Ground-state bootstrap of three planar rotors with ferromagnetic coupling

The angles φⱼ have period 2π, and nⱼ = −i ∂/∂φⱼ has no cut-off. H = 0.5n₁² + n₂² + n₃² + V, with
  V = cos φ₂ − cos φ₃ − 3 cos(φ₁ − φ₂) − 3 cos(φ₂ − φ₃).
Bound the ground energy E₀ on both sides.

Bounds are rounded outwards (lower ones down, upper ones up). Gaps and growth factors come from the printed numbers.

The ground state is invariant under (φ₁, φ₂, φ₃) → (−φ₁, −φ₂, −φ₃). For an angle θ, write i[H, θ] = 2κm with [θ, m] = i, and V′ = i[m, V]. The stationarity of m sin tθ is the recursion 2κt⟨m cos tθ m⟩ = ⟨V′ sin tθ⟩ − ½κt³⟨cos tθ⟩. For instance, at t = 1:
  θ = φ₁ − φ₂: κ = 1.5, m = (n₁ − 2n₂)/3, V′ = (2 sin φ₂ + 9 sin(φ₁ − φ₂) − 6 sin(φ₂ − φ₃))/3
    ⟨m cos θ m⟩ = (18 − 4⟨cos φ₁⟩ + 12⟨cos(φ₁ − φ₃)⟩ − 9⟨cos(φ₁ − φ₂)⟩ + 4⟨cos(φ₁ − 2φ₂)⟩ − 18⟨cos(2φ₁ − 2φ₂)⟩ − 12⟨cos(φ₁ − 2φ₂ + φ₃)⟩)/36
  θ = φ₂: κ = 1, m = n₂, V′ = −sin φ₂ − 3 sin(φ₁ − φ₂) + 3 sin(φ₂ − φ₃)
    ⟨m cos θ m⟩ = −0.25 + 0.75⟨cos φ₁⟩ − 0.25⟨cos φ₂⟩ + 0.75⟨cos φ₃⟩ + 0.25⟨cos 2φ₂⟩ − 0.75⟨cos(φ₁ − 2φ₂)⟩ − 0.75⟨cos(2φ₂ − φ₃)⟩
  θ = φ₂ − φ₃: κ = 2, m = 0.5n₂ − 0.5n₃, V′ = −0.5 sin φ₂ − 0.5 sin φ₃ − 1.5 sin(φ₁ − φ₂) + 3 sin(φ₂ − φ₃)
    ⟨m cos θ m⟩ = (6 + ⟨cos φ₂⟩ − ⟨cos φ₃⟩ + 3⟨cos(φ₁ − φ₃)⟩ − 4⟨cos(φ₂ − φ₃)⟩ + ⟨cos(2φ₂ − φ₃)⟩ − ⟨cos(φ₂ − 2φ₃)⟩ − 3⟨cos(φ₁ − 2φ₂ + φ₃)⟩ − 6⟨cos(2φ₂ − 2φ₃)⟩)/16

For a real periodic F, H is the local energy ε = (H exp F)/exp F plus a positive form in the operators ∂ⱼ − ∂ⱼF. Take
  F = −0.3 cos φ₂ + 0.2 cos φ₃ + 0.7 cos(φ₁ − φ₂) + 0.6 cos(φ₂ − φ₃)
  ∂₁F = −0.7 sin(φ₁ − φ₂)
  ∂₂F = 0.3 sin φ₂ + 0.7 sin(φ₁ − φ₂) − 0.6 sin(φ₂ − φ₃)
  ∂₃F = −0.2 sin φ₃ + 0.6 sin(φ₂ − φ₃)
  ε = −0.7925 + 0.21 cos φ₁ + 0.58 cos φ₂ − 0.62 cos φ₃ − 0.42 cos(φ₁ − φ₃) − 1.95 cos(φ₁ − φ₂) + 0.045 cos 2φ₂ − 1.8 cos(φ₂ − φ₃) + 0.02 cos 2φ₃ − 0.21 cos(φ₁ − 2φ₂) − 0.18 cos(2φ₂ − φ₃) + 0.12 cos(φ₂ − 2φ₃) + 0.3675 cos(2φ₁ − 2φ₂) + 0.42 cos(φ₁ − 2φ₂ + φ₃) + 0.36 cos(2φ₂ − 2φ₃)
A sum of squares proves ε ≥ −4.1, so E₀ ≥ −4.1. With more harmonics,
  F = −0.16 cos φ₂ + 0.4 cos φ₃ + 0.23 cos(φ₁ − φ₃) + 0.81 cos(φ₁ − φ₂) + 0.7 cos(φ₂ − φ₃) − 0.03 cos(φ₁ − 2φ₂ + φ₃)
  ε = −1.117025 + 0.0376 cos φ₁ + 0.56 cos φ₂ − 0.488 cos φ₃ − 0.222 cos(φ₁ − φ₃) − 1.883 cos(φ₁ − φ₂) + 0.0128 cos 2φ₂ − 1.6324 cos(φ₂ − φ₃) + 0.08 cos 2φ₃ + 0.092 cos(φ₁ − 2φ₃) − 0.0096 cos(φ₁ − φ₂ + φ₃) − 0.1176 cos(φ₁ − 2φ₂) − 0.112 cos(2φ₂ − φ₃) + 0.28 cos(φ₂ − 2φ₃) + 0.039675 cos(2φ₁ − 2φ₃) + 0.09315 cos(2φ₁ − φ₂ − φ₃) + 0.495525 cos(2φ₁ − 2φ₂) + 0.161 cos(φ₁ + φ₂ − 2φ₃) + 0.402 cos(φ₁ − 2φ₂ + φ₃) + 0.48655 cos(2φ₂ − 2φ₃) − 0.012 cos(φ₁ − 2φ₂ + 2φ₃) + 0.0096 cos(φ₁ − 3φ₂ + φ₃) − 0.06075 cos(2φ₁ − 3φ₂ + φ₃) − 0.063 cos(φ₁ − 3φ₂ + 2φ₃) + 0.002475 cos(2φ₁ − 4φ₂ + 2φ₃)
Now ε ≥ −3.7, so E₀ ≥ −3.7.

At level L, an operator O combines products of up to L of V's exponentials, and of up to L − 1 with one nⱼ. Every state has ⟨O†O⟩ ≥ 0, and the ground state is stationary and has ⟨O†[H, O]⟩ ≥ 0 too. The least and greatest ⟨H⟩ that they allow bound E₀, by exactly checked semidefinite duals. The gap is from the lower bound to the best trial energy, relative to the zero-point energy, E₀ − min V ≈ 2.93.

L | operators | lower, from ⟨O†O⟩ alone | lower | upper | gap | seconds
1 | 12 | −3.67 | −3.56 | none | 0.11 | 0.1
2 | 62 | −3.279 | −3.253 | −1.99 | 0.0048 | 6

Trial states give E₀ ≤ −2.68 (a product state) and E₀ ≤ −3.239 (all |nⱼ| ≤ 9). With constraints left out at level 2:

restriction | lower | distance from the best trial energy grows by
no exponential multiplies an nⱼ | −3.319 | ×5.7
only multiples of one term's angle | −3.259 | ×1.4
no new operator uses φ₁ − φ₂ | −3.36 | ×8.6
no new operator uses φ₂ − φ₃ | −3.308 | ×4.9
no new operator uses φ₃ | −3.262 | ×1.6

The constraints bound other means too. The last two columns are uncertified.

mean of | certified at level 2, with ⟨H⟩ ≤ the trial energy | an optimum of ⟨O†O⟩ ≥ 0 at level 1 | product state
cos(φ₁ − φ₂) | [0.749, 0.769] | 0.77 | 0.71
cos(φ₂ − φ₃) | [0.649, 0.696] | 0.67 | 0.59
cos φ₂ | [−0.40, −0.09] | −0.28 | −0.36
cos φ₃ | [−0.18, 0.11] | 0.070 | −0.026
n₁² | [0.485, 0.563] | 0.41 | 0.73
n₁n₂ | [−0.373, −0.328] | −0.27 | 0 within 10⁻⁴
n₃² | [0.338, 0.418] | 0.29 | 0.46